Ising model on the square bilayer, with J₁, J₁′, Y and h

The infinite square bilayer consists of the integer points (x, y, z) with z = 0 or 1, with metric R² = x² + y² + z². Each site has a spin σ = ±1, and H = Σ J σᵢσⱼ + Σ Y σᵢσⱼσₖσₗ − Σ h σᵢ, counting each pair once, with couplings labelled by symmetry class. Y acts on every image of the square (0,0,0), (1,0,0), (0,0,1), (1,0,1) (1 per site).

class | R² | example | pairs per site
1 | 1 | (0,0,0) to (1,0,0), Δz = 0 | 2
1′ | 1 | (0,0,0) to (0,0,1), Δz = ±1 | 1/2

Bound the ground-state energy per site, E₀, for (J₁, J₁′, Y, h) = (2, −1, 1, 9), (3, 1, 1, 1) and (−5, 1, 2, 2).

With spatial averages M = ⟨σ⟩, C = ⟨σᵢσⱼ⟩ and U = ⟨σᵢσⱼσₖσₗ⟩, the energy per site is E = 2J₁C₁ + (1/2)J₁′C₁′ + YU − hM. An inequality that holds in every state of a small cluster can be averaged over all the cluster's symmetry images. That makes it a linear constraint on these moments in any configuration, periodic or not. Below, a, b, c, … are the values on a cluster's sites, in order, and brackets give the classes of their pairs. Each step adds a constraint that the last optimum violates, and minimizes E again. The steps were picked from a wider search, with the final certificate known.

For (2, −1, 1, 9), E = −9M + 4C₁ − (1/2)C₁′ + U. Term by term, E ≥ −29/2 at the moments (M, C₁, C₁′, U) = (1, −1, 1, −1).
On the pair a (0,0,0), b (1,0,0) [in class 1], L₁ = ⟨(1−a)(1−b)⟩ = 1 − 2M + C₁ ≥ 0. It was −2 at the last optimum; now linear programming gives E ≥ −13/2 at (1, 1, 1, −1).
On the square a (0,0,0), b (1,0,0), c (0,0,1), d (1,0,1), add these lines, whose means follow the arrows:
  −(ac + bd) → −2C₁′
  abcd → U
Over 2⁴ states the least sum is −1, so L₂ = 1 − 2C₁′ + U ≥ 0. It was −2; now E ≥ −6 at (1, 1, 0, −1).
On (0,0,0), (0,0,1) [in class 1′], L₃ = ⟨(1−a)(1−b)⟩ = 1 − 2M + C₁′ ≥ 0. It was −1; now E ≥ −11/2 at (1/2, 0, 0, −1).
The certificate is E + 11/2 = 4L₁ + (1/2)L₂ + (1/2)L₃ + (1/2)(1 + U), in which no term is negative. From above, a search of periodic cells suggests σ = −1 only at (0,0,0), with periods (1,1,0), (1,−1,0) (4-site cell). Per cell 4 of 8 and 1 of 2 pairs are antiparallel, which matches the optimum, so E₀ = −11/2.
Relative to the ordering energy (a uniformly random configuration’s energy minus this one’s), 11/2, the gap went 164%, 18%, 9.1%, 0, and dropping one constraint reopens it to 127% (L₁), 18% (L₂) or 9.1% (L₃). For general couplings the multipliers are 2J₁ on L₁, (h − 4J₁ − J₁′)/4 on L₂, (h − 4J₁)/2 on L₃ and (4J₁ + J₁′ + 4Y − h)/4 on (1 + U). Varying h alone, the proof holds for 8 ≤ h ≤ 11. Above 11 the structure is beaten by σ = +1 everywhere, with moments (1, 1, 1, 1).

For (3, 1, 1, 1), E = −M + 6C₁ + (1/2)C₁′ + U. With L₁ to L₃, E ≥ −15/2 at (0, −1, −1, −1).
On the sites of L₂, add:
  ab + cd → 2C₁
  abcd → U
Over 2⁴ states the least sum is −1, so L₄ = 1 + 2C₁ + U ≥ 0. It was −2; now E ≥ −11/2 at (0, −1, −1, 1).
The certificate is E + 11/2 = (1/2)L₁ + L₄ + (7/2)(1 + C₁) + (1/2)(1 + C₁′). Take σ = −1 only where x + y + z ≡ 0 mod 2 (4-site cell). Per cell 8 of 8 and 2 of 2 pairs are antiparallel, which matches the optimum, so E₀ = −11/2.
Relative to the ordering energy, 11/2, the gap went 36%, 0, and dropping one constraint reopens it to 36% (L₄). Dropping just L₁ costs nothing. As U = 1 + L₄ − 2(1 + C₁), and U ≤ 1 always, any configuration within ε of E₀ has 1 − (4/7)ε ≤ U ≤ 1.

For (−5, 1, 2, 2), E = −2M − 10C₁ + (1/2)C₁′ + 2U. With L₁ to L₄, E ≥ −13 at (1/2, 1, 0, −1).
On the sites of L₂, add:
  −(ab + cd) → −2C₁
  abcd → U
Over 2⁴ states the least sum is −1, so L₅ = 1 − 2C₁ + U ≥ 0. It was −2; now E ≥ −19/2 at (1, 1, 1, 1).
The certificate is E + 19/2 = (1/4)L₂ + L₃ + (7/4)L₅ + (13/2)(1 − C₁). Take σ = +1 everywhere. Per cell 0 of 4 and 0 of 1 pairs are antiparallel, which matches the optimum, so E₀ = −19/2.
Relative to the ordering energy, 19/2, the gap went 37%, 0, and dropping one constraint reopens it to 11% (L₃) or 37% (L₅). Dropping just L₂ costs nothing. For general couplings the multipliers are (h − J₁′)/4 on L₂, h/2 on L₃, (J₁′ + 4Y − h)/4 on L₅ and (h − 4J₁ − J₁′ − 4Y)/2 on (1 − C₁). Varying h alone, the proof holds for 1 ≤ h ≤ 9. Below 1 the structure is beaten by σ = −1 only where z ≡ 1 mod 2 (2-site cell), with moments (0, 1, −1, 1).

The searches whose results were kept took 0.3 s.